Bounds on the magnetization curve of the spin-1/2 Heisenberg antiferromagnet on a partly bond-decorated kisrhombille lattice, J = (1, 1, 1, 1)

Spins 1/2 sit on the infinite kisrhombille lattice with an extra site on each bond of one kind. Its 2D cell has twelve sites (A, B1, B2, C1 to C3, D1 to D6), and B1(1,0) is B1 shifted by (1,0) cells. Each cell's 24 bonds form four symmetry classes:
class 1, J₁ = 1: A–B1, A–B1(1,0), A–B1(0,1), A–B2, A–B2(1,0), A–B2(1,−1) (original bonds, making a connected net)
class 2, J₂ = 1: B1–C1, B1–C2, B1–C3(0,−1), B2–C1, B2–C2(−1,1), B2–C3 (original bonds, making a connected net)
class 3, J₃ = 1: A–D1, A–D2, A–D3, A–D4, A–D5, A–D6 (making six-arm stars)
class 4, J₄ = 1: C1–D1, C1–D5(−1,0), C2–D3(0,−1), C2–D4, C3–D2, C3–D6(−1,1) (making three-site paths)
H = Σ J Sᵢ·Sⱼ − h Σ Sᶻᵢ counts each bond once, with ħ = 1. Bound the ground-state energy per site e at every h ≥ 0, and the field h* at which all spins become polarized.

Decimal bounds and ranges are rounded outwards (lower ends down, upper ends up). Gaps come from the rounded bounds.

Let c₁, c₂, c₃, c₄ be the mean of ⟨S·S⟩ over each class, and m that of ⟨Sᶻ⟩, which by site letter is m = (1/12)m(A) + (1/6)m(B) + (1/4)m(C) + (1/2)m(D). Then e = (1/2)c₁ + (1/2)c₂ + (1/2)c₃ + (1/2)c₄ − hm. A piece with total spin T has Tᶻ ≤ T, so any rising line under its levels, plotted against T, is an operator inequality in Tᶻ. Averaged over the piece's symmetry copies, it holds for these means in any state. S₁, S₂, … are a piece's spins as listed, and a sum of spins shares its letter with its quantum number.

The bond A–B1 has levels −3/4, 1/4 at T = 0, 1, so c₁ ≥ max[−3/4, m(A) + m(B) − 3/4].
The bond B1–C1 likewise gives c₂ ≥ max[−3/4, m(B) + m(C) − 3/4].
The bond A–D1 likewise gives c₃ ≥ max[−3/4, m(A) + m(D) − 3/4].
The bond C1–D1 likewise gives c₄ ≥ max[−3/4, m(C) + m(D) − 3/4].
(a) On the three-arm star {A, B1, B2, D1}, K = S₂+S₃+S₄ and T = S₁+K give S₁·K = (1/2)T(T+1) − (1/2)K(K+1) − 3/8. Its lowest level for each T is −3/4, −5/4, 3/4 at T = 0, 1, 2, and Tᶻ averages to m(A) + 2m(B) + m(D). So
  2c₁ + c₃ ≥ max[−5/4, 2m(A) + 4m(B) + 2m(D) − 13/4].
(b) On the four-arm star {C1, B1, B2, D1, D5(−1,0)}, K = S₂+S₃+S₄+S₅ and T = S₁+K give S₁·K = (1/2)T(T+1) − (1/2)K(K+1) − 3/8. Its lowest level for each T is −1, −3/2, 1 at T = 1/2, 3/2, 5/2, and Tᶻ averages to 2m(B) + m(C) + 2m(D). So
  2c₂ + 2c₄ ≥ max[−3/2, 5m(B) + (5/2)m(C) + 5m(D) − 21/4].
(c) On the six-arm star {A, D1, D2, D3, D4, D5, D6}, K = S₂+…+S₇ and T = S₁+K give S₁·K = (1/2)T(T+1) − (1/2)K(K+1) − 3/8. Its lowest level for each T is −1, −3/2, −2, 3/2 at T = 1/2, 3/2, 5/2, 7/2, and Tᶻ averages to m(A) + 6m(D). So
  6c₃ ≥ max[−2, (7/2)m(A) + 21m(D) − 43/4].
(d) The six-arm star {A, B1, B2, B1(1,0), B1(0,1), B2(1,0), B2(1,−1)} has the levels of (c), and Tᶻ averages to m(A) + 6m(B). So
  6c₁ ≥ max[−2, (7/2)m(A) + 21m(B) − 43/4].

Minimizing e under these, with c₁ ≤ 1/4, c₂ ≤ 1/4, c₃ ≤ 1/4, c₄ ≤ 1/4, |m(A)| ≤ 1/2, |m(B)| ≤ 1/2, |m(C)| ≤ 1/2 and |m(D)| ≤ 1/2, gives a broken line:
h | optimal c₁, c₂, c₃, c₄ | optimal m(A), m(B), m(C), m(D) | e ≥
0 to 15/4 | −1/3, −5/12, −1/3, −1/3 | 0, 1/3, 0, 5/12 | −17/24 − (19/72)h
15/4 to 4 | −1/3, −17/48, −1/3, −7/24 | 0, 17/48, 1/24, 5/12 | −21/32 − (5/18)h
4 to 21/5 | −1/3, 5/48, −1/3, 1/6 | 0, 17/48, 1/2, 5/12 | −19/96 − (113/288)h
21/5 to 48/11 | −1/3, 5/24, −1/3, 5/24 | −1/4, 11/24, 1/2, 11/24 | −1/8 − (59/144)h
48/11 to 33/7 | −1/3, 7/36, −5/36, 1/4 | −1/6, 4/9, 1/2, 1/2 | −1/72 − (47/108)h
33/7 to 156/19 | −1/3, 11/93, −5/372, 1/4 | 3/62, 137/372, 1/2, 1/2 | 1/93 − (983/2232)h
above 156/19 | 1/4, 1/4, 1/4, 1/4 | 1/2, 1/2, 1/2, 1/2 | 1/2 − (1/2)h
As e is concave in h, and its slope is at least −1/2, only the corners need proof, each by a positive combination of the inequalities. For example:
  h = 0: e = (1/2)(c₂ + c₄) + (1/2)c₃ + (1/2)c₁ ≥ −3/8 − 1/6 − 1/6 = −17/24
  h = 21/5: e = (1/20)(−m(C)) + (1/2)(c₂ − m(B) − m(C)) + (1/2)(c₄ − m(C) − m(D)) + (1/20)(2c₁ + c₃ − 2m(A) − 4m(B) − 2m(D)) + (3/140)c₃ + (1/28)(12c₃ − 7m(A) − 42m(D)) + (2/5)c₁ ≥ −1/40 − 3/8 − 3/8 − 13/80 − 1/140 − 43/56 − 2/15 = −443/240
  h = 156/19: e = (20/19)(−m(C)) + (81/38)(−m(D)) + (5/38)(c₁ − m(A) − m(B)) + (1/2)(c₂ − m(B) − m(C)) + (1/2)(c₄ − m(C) − m(D)) + (7/38)(2c₁ + c₃ − 2m(A) − 4m(B) − 2m(D)) + (1/38)(12c₃ − 7m(A) − 42m(D)) ≥ −10/19 − 81/76 − 15/152 − 3/8 − 3/8 − 91/152 − 43/76 = −137/38

Trial states give upper bounds. In the cone state the spins have azimuth 0° at A, 180° at B1, 180° at B2, 0° at C1, 0° at C2, 0° at C3, 180° at D1, 180° at D2, 180° at D3, 180° at D4, 180° at D5, 180° at D6 in every cell, and one polar angle θ. So e ≤ −(1/2) sin²θ + (1/2) cos²θ − (1/2)h cos θ, which is least at cos θ = (1/4)h, up to 1.
State 1 has A and C1 down and the rest up: c₁ = −1/4, c₂ = 1/12, c₃ = −1/4, c₄ = 1/12 and m = 1/3, so e ≤ −1/6 − (1/3)h.
State 2 has A down and the rest up: c₁ = −1/4, c₂ = 1/4, c₃ = −1/4, c₄ = 1/4 and m = 5/12, so e ≤ −(5/12)h.
State 3 has all spins up: c₁ = 1/4, c₂ = 1/4, c₃ = 1/4, c₄ = 1/4 and m = 1/2, so e ≤ 1/2 − (1/2)h.

The pieces are added one at a time below. Gaps are relative to 0.500, the size of the trial energy at h = 0. The last column is what the inequalities allow once e is at most the trial energy, before that is rounded.
h | e ≥ from bonds | with (a) | with (b) | with (c) | with (d) | e ≤ | gap | m over its saturated value
0 | −1.500 | −1.250 | −0.875 | −0.771 | −0.709 | −0.500 (cone) | 42% | ≤ 0.64
2 | −1.834 | −1.584 | −1.375 | −1.296 | −1.237 | −0.833 (state 2) | 81% | 0.12 to 0.90
4 | −2.167 | −1.917 | −1.917 | −1.851 | −1.768 | −1.666 (state 2) | 20% | 0.47 to 0.93
6 | −3.000 | −2.750 | −2.750 | −2.685 | −2.632 | −2.500 (state 3) | 26% | 0.73 to 1.00
8 | −3.834 | −3.584 | −3.584 | −3.518 | −3.513 | −3.500 (state 3) | 2.6% | 0.87 to 1.00

Above h = 156/19 the lower bound equals the polarized state's energy, so h* ≤ 156/19. The cone is lower than that state up to h = 4. Small tilts εu, with u = 9, −3, −3, 1, 1, 1, −1, −1, −1, −1, −1, −1 on A, B1, B2, C1, C2, C3, D1, D2, D3, D4, D5, D6, do better. As Σ(uᵢ − uⱼ)² is 864, 96, 600 and 24 by class, they change a cell's energy by ε²/2 times hΣSᵢuᵢ² − ΣJSᵢSⱼ(uᵢ − uⱼ)² = 54h − 396, which is negative for h < 22/3. So 7.333 ≤ h* ≤ 8.211.